Concavity in a coupling for the Ising model in a tilted field on two triangles that share a side

The bonds ⟨ij⟩ are 1–2, 1–3, 2–3, 2–4, 3–4. With Pauli matrices, H = Σ J ZᵢZⱼ − Σ h Xᵢ − Σ b Zᵢ. Bound the lowest eigenvalue E(h) over the whole range given, and at its midpoint the ground-state mean O of dH/dh, which is −Σ Xᵢ.
  (a) J = 2; b = 1; 1 ≤ h ≤ 3
  (b) J = −1 on 2–3 and 1 elsewhere; b = 3 on sites 1, 4 and 1 elsewhere; 3 ≤ h ≤ 5
  (c) J = 2; b = 1; 2 ≤ h ≤ 4

Bounds are rounded outwards (lower ones down, upper ones up). Percentages come from the rounded numbers as printed.

(a) No off-diagonal element is positive, so by Perron–Frobenius some ground state is nonnegative and has every symmetry. Up to the site permutations (1 4) and (2 3), the amplitudes (with their weights) are ψ₁ on ↑↑↑↑ (1), ψ₂ on ↓↑↑↑ (2), ψ₃ on ↑↓↑↑ (2), ψ₄ on ↓↓↑↑ (4), ψ₅ on ↓↑↑↓ (1), ψ₆ on ↑↓↓↑ (1), ψ₇ on ↓↓↓↑ (2), ψ₈ on ↓↓↑↓ (2), ψ₉ on ↓↓↓↓ (1). The weight w counts the configurations that share an amplitude. H is symmetric for the squared norm Σ wψ², and ⟨H⟩ = Σ wψ(Hψ)/Σ wψ². On the amplitudes, H acts as
  (Hψ)₁ = 6ψ₁ − 2hψ₂ − 2hψ₃
  (Hψ)₂ = −hψ₁ − 2hψ₄ − hψ₅
  (Hψ)₃ = −hψ₁ − 4ψ₃ − 2hψ₄ − hψ₆
  (Hψ)₄ = −hψ₂ − hψ₃ − 2ψ₄ − hψ₇ − hψ₈
  (Hψ)₅ = −2hψ₂ − 6ψ₅ − 2hψ₈
  (Hψ)₆ = −2hψ₃ − 6ψ₆ − 2hψ₇
  (Hψ)₇ = −2hψ₄ − hψ₆ + 4ψ₇ − hψ₉
  (Hψ)₈ = −2hψ₄ − hψ₅ − hψ₉
  (Hψ)₉ = −2hψ₇ − 2hψ₈ + 14ψ₉

For any positive ψ, the lowest level is a weighted average of the entry-by-entry ratios Hψ/ψ, as the overlap of ψ with that nonnegative ground state shows. So the least ratio is a lower bound (Barta). Barta's bound at the two ends:
  at h = 1, ψ = (5, 7, 25, 9, 25, 56, 7, 7, 2) gives Hψ = (−34, −48, −179, −64, −178, −400, −48, −45, 0) and E ≥ −7.16
  at h = 3, ψ = (19, 24, 36, 26, 37, 43, 18, 22, 9) gives Hψ = (−246, −324, −486, −352, −498, −582, −240, −294, −114) and E ≥ −176/13 ≥ −13.54
A minimum of linear functions is concave, so in between E lies above the chord through these bounds: E ≥ −3.97 − 3.19h.

The trial state (3, 4, 8, 5, 8, 11, 3, 4, 1) gives
  E ≤ [54 − 512 − 200 − 384 − 726 + 72 + 14 + (−72 − 168 − 384 − 380 − 128 − 242 − 132 − 152 − 14)h]/(9 + 32 + 128 + 100 + 64 + 121 + 18 + 32 + 1) = (−1682 − 1672h)/505,
so −10.350 ≤ E(2) ≤ −9.95. The midpoint's ground state is a trial state at both ends, so E(midpoint ± s) ≤ E(midpoint) ± sO. Thus (−13.54 + 9.95) ≤ O ≤ (−9.95 + 7.16), or −3.590 ≤ O ≤ −2.790. Numerically (uncertified) E(2) ≈ −9.961 and O ≈ −3.305, so the range is 24% of |O|.

(b) Now
  (Hψ)₁ = −5ψ₁ − 2hψ₂ − 2hψ₃
  (Hψ)₂ = −hψ₁ − 3ψ₂ − 2hψ₄ − hψ₅
  (Hψ)₃ = −hψ₁ − 5ψ₃ − 2hψ₄ − hψ₆
  (Hψ)₄ = −hψ₂ − hψ₃ + ψ₄ − hψ₇ − hψ₈
  (Hψ)₅ = −2hψ₂ − ψ₅ − 2hψ₈
  (Hψ)₆ = −2hψ₃ − 9ψ₆ − 2hψ₇
  (Hψ)₇ = −2hψ₄ − hψ₆ + ψ₇ − hψ₉
  (Hψ)₈ = −2hψ₄ − hψ₅ + 7ψ₈ − hψ₉
  (Hψ)₉ = −2hψ₇ − 2hψ₈ + 11ψ₉

Barta's bound at the two ends:
  at h = 3, ψ = (36, 21, 38, 16, 13, 57, 18, 7, 6) gives Hψ = (−534, −306, −565, −236, −181, −849, −267, −104, −84) and E ≥ −283/19 ≥ −14.90
  at h = 5, ψ = (47, 33, 47, 27, 24, 58, 28, 16, 14) gives Hψ = (−1035, −724, −1030, −593, −514, −1272, −602, −348, −286) and E ≥ −1035/47 ≥ −22.03
The chord gives E ≥ −4.205 − 3.565h.

The trial state (8, 5, 8, 4, 3, 10, 4, 2, 2) gives
  E ≤ [−320 − 150 − 640 + 64 − 9 − 900 + 32 + 56 + 44 + (−208 − 190 − 416 − 304 − 42 − 240 − 160 − 52 − 24)h]/(64 + 50 + 128 + 64 + 9 + 100 + 32 + 8 + 4) = (−1823 − 1636h)/459,
so −18.465 ≤ E(4) ≤ −18.22. The ends then give (−22.03 + 18.22) ≤ O ≤ (−18.22 + 14.9), or −3.810 ≤ O ≤ −3.320. Numerically E(4) ≈ −18.246 and O ≈ −3.548, so the range is 14% of |O|.

(c) Now
  (Hψ)₁ = 6ψ₁ − 2hψ₂ − 2hψ₃
  (Hψ)₂ = −hψ₁ − 2hψ₄ − hψ₅
  (Hψ)₃ = −hψ₁ − 4ψ₃ − 2hψ₄ − hψ₆
  (Hψ)₄ = −hψ₂ − hψ₃ − 2ψ₄ − hψ₇ − hψ₈
  (Hψ)₅ = −2hψ₂ − 6ψ₅ − 2hψ₈
  (Hψ)₆ = −2hψ₃ − 6ψ₆ − 2hψ₇
  (Hψ)₇ = −2hψ₄ − hψ₆ + 4ψ₇ − hψ₉
  (Hψ)₈ = −2hψ₄ − hψ₅ − hψ₉
  (Hψ)₉ = −2hψ₇ − 2hψ₈ + 14ψ₉

Barta's bound at the two ends:
  at h = 2, ψ = (10, 13, 25, 15, 25, 35, 10, 12, 4) gives Hψ = (−92, −130, −250, −150, −250, −350, −98, −118, −32) and E ≥ −10
  at h = 4, ψ = (29, 36, 48, 38, 50, 54, 28, 33, 16) gives Hψ = (−498, −620, −828, −656, −852, −932, −472, −568, −264) and E ≥ −328/19 ≥ −17.27
The chord gives E ≥ −2.73 − 3.635h.

The trial state (6, 8, 12, 9, 12, 14, 6, 7, 3) gives
  E ≤ [216 − 1152 − 648 − 864 − 1176 + 288 + 126 + (−240 − 576 − 912 − 1188 − 360 − 504 − 420 − 462 − 78)h]/(36 + 128 + 288 + 324 + 144 + 196 + 72 + 98 + 9) = (−3210 − 4740h)/1295,
so −13.635 ≤ E(3) ≤ −13.45. The ends then give (−17.27 + 13.45) ≤ O ≤ (−13.45 + 10), or −3.820 ≤ O ≤ −3.450. Numerically E(3) ≈ −13.467 and O ≈ −3.646, so the range is 10% of |O|.